Bose–Hubbard model on the triangular superlattice at filling 1

Each site of the infinite triangular superlattice (a triangular lattice with A on one of its three sublattices and B on the others) holds any number of bosons, n = b†b. An A site (1/3 of all) has 6 AB bonds, and a B site has 3 AB bonds and 3 BB bonds.
H = −Σ_AB K_ij − ½ Σ_BB K_ij + Σ u_i, with K_ij = b_i†b_j + h.c. and u = 20n(n − 1), to which B sites add −30n.
Bound e, the lowest energy per site at mean density ⟨n⟩ = 1.

Bounds and percentage ranges are rounded outwards (lower ends down, upper ends up), and the tail's coefficients down. Gaps and other percentages come from the printed numbers.

Anderson's bound writes H as a sum of overlapping cluster Hamiltonians h, each at least its lowest level. A chemical potential handles the density: replacing u by v = u + 3.7n shifts e by 3.7. Each h conserves N = Σ n, so small N can be diagonalized (levels at or near the minimum are rounded down, to certified floors). For the tail of large N, h is bounded by a sum of one-site floors, since ±K_ij ≤ n_i + n_j.
An AB bond, from A to B, has h = −K₁₂ + (1/6)v₁ + (2/9)v₂. On |0, 2⟩, |1, 1⟩, |2, 0⟩ it is [−2.8, −√2, 0; −√2, −941/180, −√2; 0, −√2, 7.9]. For N = 0…2 the lowest levels are 0, −5.996, −5.9973. For whole n the floor is (10/3)n² − (223/60)n ≥ 3n − 203/60 on A and (40/9)n² − (508/45)n ≥ 3n − 10.8 on B, so h ≥ 3N − 851/60, which is at least −5.1834 from N = 3 on.
A BB bond has h = −½K₁₂ + (1/9)(v₁ + v₂). On |1, 1⟩, |2, 0⟩ (symmetrized) it is [−263/45, −1; −1, −1.4]. For N = 0…2 the lowest levels are 0, −3.422, −6.0591. For whole n the floor is (20/9)n² − (254/45)n ≥ n − 199/45 on each end, so h ≥ N − 398/45, which is at least −5.8445 from N = 3 on.
So e ≥ −3.7 + 2 × (−5.9973) − 6.0591 ≥ −21.754.

For the star of bonds around an A site, let h be 0.41u − 1.15n at the centre, plus the mean of 0.34u − 0.82n − 1.98K over its 6 AB neighbours. For N = 0…11 the lowest levels are 0, −2.372, −4.479, −6.461, −8.342, −10.119, −11.76, −12.908, −12.9111, −12.717, −12.373, −11.885, and none is below −11.231 from there to N = 14. For whole n the floor is 8.2n² − 11.33n ≥ 2.1n − 5.23 on the centre and (17/15)n² − 3.3n ≥ 2.1n − 94/15 on each of 6 tips, so h ≥ 2.1N − 42.83, which is at least −11.33 from N = 15 on.
For the star of bonds around a B site, let h be 0.71u − 1.04n at the centre, plus the mean of 0.295u − 0.135n − 2.01K over its 3 AB neighbours, plus the mean of 0.12u + 0.03n − 0.75K over its 3 BB neighbours. For N = 0…12 the lowest levels are 0, −22.409, −23.688, −24.913, −26.079, −26.638, −26.916, −26.9183, −26.653, −26.24, −25.667, −24.036, −22.156. For whole n the floor is 14.2n² − 39.3n ≥ 3n − 28.1 on the centre, (59/30)n² − 2.6817n ≥ 3n − 3.7151 on each of 3 tips and 0.8n² − 2.24n ≥ 3n − 8.52 on each of 3 tips, so h ≥ 3N − 64.8053, which is at least −25.8053 from N = 13 on.
The stars add up to H with u replaced by u − 1.42n, so e ≥ 1.42 + 1/3 × (−12.9111) + 2/3 × (−26.9183) ≥ −20.830.

Trial states bound e from above. The best Gutzwiller product of one-site states that was found has probabilities P(0), P(1), … ≈ 0.294, 0.695, 0.011, <0.001, … with |⟨b⟩| = 0.57 on A, and 0.005, 0.849, 0.145, 0.001, <0.001, … with |⟨b⟩| = 0.58 on B. From its unrounded amplitudes, on-site energy −18.7579 and hopping −1.6707 give e ≤ −20.428. Products of clusters of 2 sites, holding 1/6 of the AB bonds and 1/6 of the BB bonds, give −20.451. Those of 3 sites, holding 1/3 of the AB bonds and 1/3 of the BB bonds, give −20.479. Those of 4 sites, holding 5/12 of the AB bonds and 5/12 of the BB bonds, give −20.494.

In the table, a cluster's bonds first have equal weights within a class, each with its share of its ends. Then each u, n and bond gets its own weight. The chemical potential is optimized for every entry. Sectors up to the listed N are certified one by one, on symmetric states, which hold the lowest level by Perron–Frobenius. A star's rim is the bonds among its tips. Gaps from the reweighted bounds to −20.494 are relative to T = 1.68, the size of the hopping energy in the cluster product.
clusters | sites | N ≤ | states in the largest sector | e ≥ (equal) | e ≥ (reweighted) | gap | seconds
bonds | 2, 2 | 24 | 25 | −21.754 | −21.594 | 65% | 0.3
triangles | 3 | 6 | 16 | −21.442 | −21.442 | 56% | 0.04
two triangles on one bond | 4, 4 | 8 | 95 | −21.149 | −21.022 | 31% | 0.3
stars | 7, 7 | 15 | 3517 | −20.894 | −20.829 | 20% | 2
stars with their rims | 7, 7 | 15 | 9651 | −20.913 | −20.825 | 20% | 6

Once averaged over the lattice's symmetries, a state has the same ⟨n⟩, ⟨u⟩ and ⟨K⟩ throughout each class, and reweighting exploits that. The optimum of the equally weighted stars with their rims has these uncertified averages:
part | averages | its best share of the class's u or K
α: 1 A site of degree 6 | ⟨n⟩ = 0.75, ⟨u⟩ = 0.29 | 0.27
β: 6 B sites of degree 3 | ⟨n⟩ = 1.07, ⟨u⟩ = −28.97 | 0.12
6 AB bonds α–β | ⟨K⟩ = 0.71 | 0.22
6 BB bonds β–β | ⟨K⟩ = 0.59 | 0.02
γ: 1 B site of degree 6 | ⟨n⟩ = 1.13, ⟨u⟩ = −28.37 | 0.70
δ: 3 A sites of degree 3 | ⟨n⟩ = 0.83, ⟨u⟩ = 0.35 | 0.73
ε: 3 B sites of degree 3 | ⟨n⟩ = 1.13, ⟨u⟩ = −28.45 | 0.18
3 AB bonds γ–δ | ⟨K⟩ = 0.79 | 0.68
3 BB bonds γ–ε | ⟨K⟩ = 0.72 | 0.98
6 AB bonds δ–ε | ⟨K⟩ = 0.86 | 0.10
After reweighting, ⟨u⟩ = 0.32 on A sites, ⟨u⟩ = −28.55 on B sites, ⟨K⟩ = 0.78 on AB bonds and ⟨K⟩ = 0.70 on BB bonds. Leaving the weights of n, of u or of the bonds unoptimized gives −20.829, −20.861 or −20.867. With all weights free, also making equivalent sites agree on every P(n) up to n = 4 adds nothing visible. Thus −20.825 ≤ e ≤ −20.494, and the Gutzwiller bound is too high by 3.9% to 24% of T.

With the hopping scaled by s, using reweighted stars:
s | e ≥ | Gutzwiller e ≤ | its largest |⟨b⟩|
1/4 | −20.036 | −20.000 | 0
1/2 | −20.162 | −20.000 | 0
3/4 | −20.420 | −20.088 | 0.45
5/4 | −21.362 | −20.898 | 0.66
3/2 | −21.980 | −21.447 | 0.71
2 | −23.382 | −22.708 | 0.78
As e is concave in s, the true hopping energy at s = 1 is at least (−23.382 + 20.494)/1 = −2.888 and at most (−20.494 + 20.162)/0.5 = −0.664.